Weighted clusters for the transverse-field Ising antiferromagnet on the triakis triangular lattice, J = (1, 1), h = 3

Spins 1/2 with Pauli matrices X, Y, Z sit on the infinite triakis triangular lattice (the dual of the tiling 3.12²). Its 2D cell has three sites (A, B1, B2), and A(1,0) is A shifted by (1,0) cells. Each cell's nine bonds form two symmetry classes:
class 1, J₁ = 1: A–A(1,0), A–A(0,1), A–A(1,−1) (making a connected net)
class 2, J₂ = 1: A–B1, A–B1(1,0), A–B1(0,1), A–B2, A–B2(−1,0), A–B2(0,−1) (making a connected net)
H = Σ J ZᵢZⱼ − h Σ Xᵢ counts each bond once, with h = 3. Bound the ground-state energy per site, e.

Bounds are rounded outwards (lower ones down, upper ones up), and a tiny safety margin can shift even round values. Unless stated otherwise, gaps and percentages come from the printed numbers.

Let z₁, z₂ be the means of ⟨ZZ⟩ over each class and x(A), x(B) those of ⟨X⟩ over each letter's sites. Then e = z₁ + 2z₂ − x(A) − 2x(B). A site's X term anticommutes with its half of its bonds, of norm 6 at an A site and 1.5 at a B site. Their squares add, so e ≥ −(1/3)√(3² + 6²) − (2/3)√(3² + 1.5²) ≥ −4.4722.

Any state bounds e from above. These repeat a unit along the given cell vectors, perhaps with commuting or disjoint gates on top, so that interval arithmetic can evaluate them on the infinite lattice.
optimized unit | repeated by | e ≤
three unentangled spins | (1,0) (0,1) | −3 + 10⁻⁶
three spins with 9 commuting gates exp(−iθSᶻSᶻ), one a bond, in local axes | (1,0) (0,1) | −3.1724
one 15-site cluster | (2,−3) (1,1) | −3.1256
one 15-site cluster joined by three 4-site gates | (2,−3) (1,1) | −3.1725

For Anderson's cluster bound, spread one cell's total couplings, 3 for z₁, 6 for z₂, −3 for x(A) and −6 for x(B), over the matching terms in a cluster, to make an operator W. Averaged over its symmetry copies, ⟨W⟩ = 3e in the ground state, so e ≥ λ/3 for its lowest eigenvalue λ. The weights can be tuned, and other terms added with weights that cancel over equivalent places, since neither changes that average. These are six of 50 clusters tried with tuned weights, each the best trade-off of bound and simplicity in its size range, except IV, picked as a weaker contrast:
I, B1 with its three neighbours and one further site: B1, A, A(−1,0), A(0,−1), A(−1,−1)
II, a class-2 bond with five of its eleven neighbours: A, B1, B2, A(−1,0), A(0,−1), A(1,0), A(0,1)
III, B1 with its three neighbours and five further sites: B1, A, A(−1,0), A(0,−1), B2(−1,−1), B2(−1,0), B2(0,−1), A(1,−1), A(−1,1)
IV, a class-1 triangle with six of its 22 neighbours: A, A(1,0), A(0,1), B1(1,0), B1(0,1), B1(1,1), B1, B1(2,0), B1(0,2)
V, A with ten of its twelve neighbours: A, A(−1,0), B1, B2(−1,0), A(0,−1), A(−1,1), A(1,0), A(0,1), A(1,−1), B2, B1(1,0)
VI, A with its twelve neighbours: A, A(1,0), A(−1,0), A(0,1), A(0,−1), A(1,−1), A(−1,1), B1, B2, B1(1,0), B1(0,1), B2(−1,0), B2(0,−1)

The table has certified lower bounds on e, with the number of free weights in brackets. The gap is from a row's best bound to the best trial state's energy, relative to that energy's magnitude, 3.1725.
cluster | sites | bonds by class | equal weights | tuned weights | added pair terms | added three-site terms | gap | seconds
I | 5 | 5+3 | −3.3405 | −3.2860 (5) | −3.2622 (11) | −3.2608 (27) | 2.8% | 0.1
II | 7 | 6+6 | −3.2861 | −3.2612 (3) | −3.2577 (7) | −3.2577 (16) | 2.7% | 0.4
III | 9 | 7+11 | −3.2830 | −3.2399 (12) | −3.2255 (43) | not run | 1.7% | 1
IV | 9 | 3+9 | −3.4245 | −3.3653 (2) | −3.3434 (7) | −3.3424 (16) | 5.4% | 0.5
V | 11 | 12+12 | −3.2793 | −3.2212 (7) | −3.2118 (29) | −3.2113 (175) | 1.2% | 48
VI | 13 | 12+18 | −3.2538 | −3.2015 (3) | −3.1953 (7) | not run | 0.72% | 7
On VI, tuned weights close 64% of the gap from −3.2538 and added pair terms 7.6%. The 7 sites of II beat the 9 of IV by 0.0847.

Number the sites of V from 1 to 11. Each row's terms share its weight evenly.
for | terms | equal weight | mean in a ground state of that W | tuned weight
z₁ | 1–2, 1–7 | 0.5 | 0.062 | 1.07
z₁ | 1–5, 1–6, 1–8, 1–9 | 1 | −0.097 | 1.43
z₁ | 2–5, 2–6, 7–8, 7–9 | 1 | −0.156 | 0.45
z₁ | 5–9, 6–8 | 0.5 | −0.269 | 0.05
z₂ | 1–3, 1–4, 1–10, 1–11 | 2 | −0.218 | 2.99
z₂ | 2–3, 2–4, 7–10, 7–11 | 2 | −0.197 | 1.52
z₂ | 3–5, 4–6, 8–10, 9–11 | 2 | −0.149 | 1.49
x(A) | 1 | −3/7 | 0.875 | −2.71
x(A) | 2, 7 | −6/7 | 0.927 | −0.14
x(A) | 5, 6, 8, 9 | −12/7 | 0.922 | −0.15
x(B) | 3, 4, 10, 11 | −6 | 0.934 | −6
Equal weights let z₁ be −0.269 on 5–9 but 0.062 on the equivalent 1–2. Tuning gives these two terms the weights 0.025 and 0.54, and both means become −0.109 in a mixture of the tuned W's lowest states. With these rounded weights, interval Cholesky factorization proves W ≥ −9.6635, so e ≥ −3.2212.

That optimum still tells apart operators that the lattice makes equivalent. Added terms equalize the sets (a) and (b) in turn, each the best of up to four tried, using five of the 22 further free weights.
set | added terms | mean just before its turn | weight
(a) | Y₁Y₇, Y₁Y₂ | 0.128 | 0.47
(a) | Y₁Y₈, Y₁Y₉, Y₁Y₅, Y₁Y₆ | 0.093 | −0.44
(a) | Y₂Y₅, Y₂Y₆, Y₇Y₈, Y₇Y₉ | 0.124 | −0.03
(a) | Y₅Y₉, Y₆Y₈ | 0.115 | 0
(b) | Y₁Y₃, Y₁Y₄, Y₁Y₁₀, Y₁Y₁₁ | 0.149 | −0.84
(b) | Y₂Y₃, Y₂Y₄, Y₇Y₁₀, Y₇Y₁₁ | 0.170 | 0.28
(b) | Y₃Y₅, Y₄Y₆, Y₈Y₁₀, Y₉Y₁₁ | 0.175 | 0.56
The eleven earlier weights are now 1.36, 1.03, 0.61, 0, 2.29, 1.86, 1.85, −2.47, −0.38, −0.15, −6. With this rounding, W ≥ −9.6428, so e ≥ −3.2143, a gain of 0.0069. With unrounded weights, the two steps bring 52% and 48% of the gain. The table's −3.2118 comes from a separate certificate, with all 29 free weights tuned to seven decimals.

The best lower bound is the table's entry for VI with added pair terms, whose certificate isn't printed. So −3.1953 ≤ e ≤ −3.1725, which is 0.1725 to 0.1953 below the unentangled state's −3.
uncertified mean | optimum of cluster VI | best trial state | difference × coefficient in e
z₁ | −0.1142 | −0.0580 | 0.0562
z₂ | −0.1148 | −0.1280 | −0.0264
x(A) | 0.9054 | 0.9243 | −0.0189
x(B) | 0.9730 | 0.9671 | 0.0118
The last column adds up to 0.0227, which differs from cluster VI's gap of 0.0228 owing to rounding.

Retuning cluster V, without added terms, at other values of h gives these bounds, beside its uncertified means:
h | e ≥ | z₁ | z₂ | x(A) | x(B)
0 | −1.0001 | −0.06 | −0.47 | 0.00 | 0.00
1 | −1.4549 | −0.08 | −0.32 | 0.72 | 0.74
2 | −2.2954 | −0.12 | −0.19 | 0.86 | 0.92
4 | −4.1767 | −0.09 | −0.11 | 0.94 | 0.97
5 | −5.1469 | −0.08 | −0.10 | 0.96 | 0.98
7 | −7.1097 | −0.06 | −0.07 | 0.98 | 0.99
Used as a trial state at another h, the original ground state has energy e + (−(1/3)x(A) − (2/3)x(B))(h − 3), which can't be below that row's bound. Since e ≤ −3.1725, h = 7 gives (1/3)x(A) + (2/3)x(B) ≤ (−7.1097 + 3.1725)/(−4) ≤ 0.985 and h = 2 gives (1/3)x(A) + (2/3)x(B) ≥ (−2.2954 + 3.1725)/1 ≥ 0.877.